Six strictly correlated electrons in a row of three model atoms

On a continuous line, the density ρ is a sum of normalized peaks, with weights 2.9 for exp(−3|x|), 1.1 for exp(−|x − 2|) and 2 for exp(−2|x − 5|). Pairs at distance d repel with w = exp(−d/4). V is the least mean repulsion of any plan, a joint distribution of the six positions with density ρ.

Bounds on the repulsion are rounded outwards (lower ones down, upper ones up). Gaps come from the printed numbers.

Let N(x) be the mean number to the left of x. For falling, convex w, Seidl's plan is optimal (Colombo, De Pascale and Di Marino): draw t uniformly from (0, 1), and put the electrons where N(x) = t, t + 1, t + 2, t + 3, t + 4 and t + 5. It keeps the count in every interval as steady as whole numbers allow. Here the electrons' territories meet at x = −0.15, 0.13, 0.93, 3.80 and 5.01.

To bound its energy, cut t into K equal slices. Since w is convex, a pair's mean repulsion in a slice is at least w at its mean distance (Jensen), and at most the chord of w there, drawn across all distances that the positions' ranges allow (w at the least, if they are unbounded). For K = 5, with the chords from unrounded positions:
t | ranges of the positions | mean positions | repulsion ≥ | ≤
0 to 0.2 | −∞ to −0.73, −0.15 to −0.08, 0.13 to 0.20, 0.93 to 1.45, 3.80 to 4.32, 5.01 to 5.13 | −1.180, −0.113, 0.164, 1.183, 4.090, 5.068 | 7.880 | 8.276
0.2 to 0.4 | −0.73 to −0.47, −0.08 to −0.03, 0.20 to 0.29, 1.45 to 1.91, 4.32 to 4.59, 5.13 to 5.27 | −0.58, −0.06, 0.25, 1.69, 4.46, 5.20 | 8.023 | 8.037
0.4 to 0.6 | −0.47 to −0.33, −0.03 to 0.02, 0.29 to 0.42, 1.91 to 2.31, 4.59 to 4.77, 5.27 to 5.48 | −0.39285, −0.00573, 0.35278, 2.10047, 4.68687, 5.36941 | 7.944 | 7.955
0.6 to 0.8 | −0.33 to −0.22, 0.02 to 0.07, 0.42 to 0.60, 2.31 to 2.94, 4.77 to 4.91, 5.48 to 5.84 | −0.27, 0.04, 0.50, 2.60, 4.84, 5.64 | 7.775 | 7.794
0.8 to 1 | −0.22 to −0.15, 0.07 to 0.13, 0.60 to 0.93, 2.94 to 3.80, 4.91 to 5.01, 5.84 to ∞ | −0.184, 0.098, 0.751, 3.374, 4.962, 6.365 | 7.364 | 7.731

Averaging over the slices, with the last upper bound standing for V in gap/V:
K | V ≥ | V ≤ | gap/V | time
1 | 7.76 | 9.28 | 19% | 0.02 s
2 | 7.78 | 8.34 | 7.2% | 0.02 s
5 | 7.7972 | 7.9586 | 2.1% | 0.05 s
20 | 7.803 | 7.836 | 0.42% | 0.2 s
100 | 7.8053 | 7.8116 | 0.081% | 0.8 s
500 | 7.80580 | 7.80683 | 0.013% | 4 s

The dual certificate is the Kantorovich potential u, whose slope at x is the leftward force from the other electrons when one is at x. With u(−∞) = 0, uncertified and from unrounded positions:
x | ρ | N(x) | the others | u′ | u
−2 | 0.021 | 0.014 | −0.1, 0.1, 1.0, 3.8, 5.0 | 0.52 | 2.10
−1 | 0.24 | 0.100 | −0.1, 0.2, 1.2, 4.1, 5.1 | 0.66 | 2.69
0 | 4.4 | 1.524 | −0.4, 0.4, 2.1, 4.7, 5.4 | 0.29 | 3.33
1 | 0.42 | 3.030 | −1.5, −0.1, 0.1, 3.9, 5.0 | −0.31 | 3.24
2 | 0.57 | 3.449 | −0.4, 0.0, 0.3, 4.6, 5.3 | −0.21 | 2.97
3 | 0.24 | 3.816 | −0.2, 0.1, 0.6, 4.9, 5.9 | −0.09 | 2.82
4 | 0.35 | 4.061 | −1.2, −0.1, 0.1, 1.1, 5.0 | −0.18 | 2.74
5 | 2.0 | 4.973 | −0.2, 0.1, 0.9, 3.7, 6.9 | −0.26 | 2.57
6 | 0.28 | 5.855 | −0.2, 0.1, 0.7, 3.2, 4.9 | −0.49 | 2.07
7 | 0.040 | 5.978 | −0.2, 0.1, 0.9, 3.7, 5.0 | −0.40 | 1.62

Moving the peaks, with their shapes fixed (K = 200):
centres | V ≥ | V ≤
0, 1, 2.5 | 9.9826 | 9.9861
0, 1.5, 3.75 | 8.7915 | 8.7947
0, 3, 7.5 | 6.3463 | 6.3486
0, 4, 10 | 5.3828 | 5.3846